Delsarte–Yudin bounds for 18 pure states on ℂP⁷ with the long-range repulsion −√r

N = 18 pure states of a system with 8 levels act as classical particles. Unit vectors x and y have the distance r = √(1 − |⟨x,y⟩|²). The energy E sums −√r over all 153 pairs, and E₀ is its minimum.

Bounds are rounded outwards (lower ones down, upper ones up). Gaps come from the printed bounds.

With t = |⟨x,y⟩|², a pair has f(t) = −(1 − t)^(1/4). The zonal polynomials of ℂP⁷ are P₁ = (8t − 1)/7, P₂ = (45t² − 18t + 1)/28, P₃ = (220t³ − 165t² + 30t − 1)/84, P₄ = (1001t⁴ − 1144t³ + 396t² − 44t + 1)/210, … By the addition theorem, each structure factor S_k = 1 + (1/9) Σ_pairs P_k(t) is a sum of squares. For h = Σ c_k P_k,
E = 162 c₀ − 9 h(1) + Σ_pairs (f − h) + 9 Σ_(k≥1) c_k S_k,
so E₀ ≥ 162 c₀ − 9 h(1) if h ≤ f and c₁, c₂, … ≥ 0.

Where should h touch f? The uniform moments are ⟨t^j⟩ = 1/8, 1/36, … If S₁ to S_m vanished, a particle's 17 partners would have Σ t^j = 18⟨t^j⟩ − 1 = 5/4, −1/2, … up to j = m. Rule m, the Gauss or Radau quadrature for these sums, puts w partners at each root t of a polynomial. As f's derivatives are nonnegative, its Hermite interpolant there is an h ≤ f. Each has c_k ≥ 0, and proves E₀ ≥ 9 Σ w f. The last column is the rule's own 1 + Σ w P_(m+1)(t), which no real configuration can make negative. All entries are calculated from the unrounded t and w.
m | polynomial | t (w) | f(t) | lower bound | S_(m+1)
1 | 68t − 5 | 0.074 (17) | −0.9811 | −150.10644515 | 0.95
At m = 2, the rule has a root outside (0, 1). Rule 1 has S₃ = 1.1, S₄ = 0.96, S₅ = 1.0, S₆ = 1.0, S₇ = 1.0, and nothing negative up to k = 12, so by duality those degrees add nothing.

The best of 1000 numerical descents has, numerically, 18 inequivalent sites, with t from 0.072 to 0.075. Its verified energy gives −150.10644515 ≤ E₀ ≤ −150.10644151. Random positions average −147.724, so the correlation energy (the amount that the upper bound saves) is 2.382. Relative to the correlation energy, the gap is 0.00015% at degree 1.

Of the remaining gap of 3.64×10⁻⁶, Σ (f − h) supplies 94.1% (all shares are uncertified, and from unrounded values). Here the trial's pairs are assigned to the relaxed optimum's nearest shell in t:
r | partners, relaxed | partners, trial | share of gap
0.963 | 17.0 | 17 | 94.1%
The S_k supply 5.9%. Forbidding P_k at degree 1 adds the last column to the relative gap. A 0 means zero within the solvers' tolerance.
k | c_k | relaxed S_k | trial S_k | share of gap | loss
1 | 0.232 | 0 | 1.0×10⁻⁷ | 5.9% | 121%

No slack term can exceed the gap, so a ground state has every r in [0.959, 0.966] (by interval bounds on the last f − h; the trial's least is 0.962) and S₁ ≤ 3.64×10⁻⁶/(9c₁) ≤ 1.8×10⁻⁶.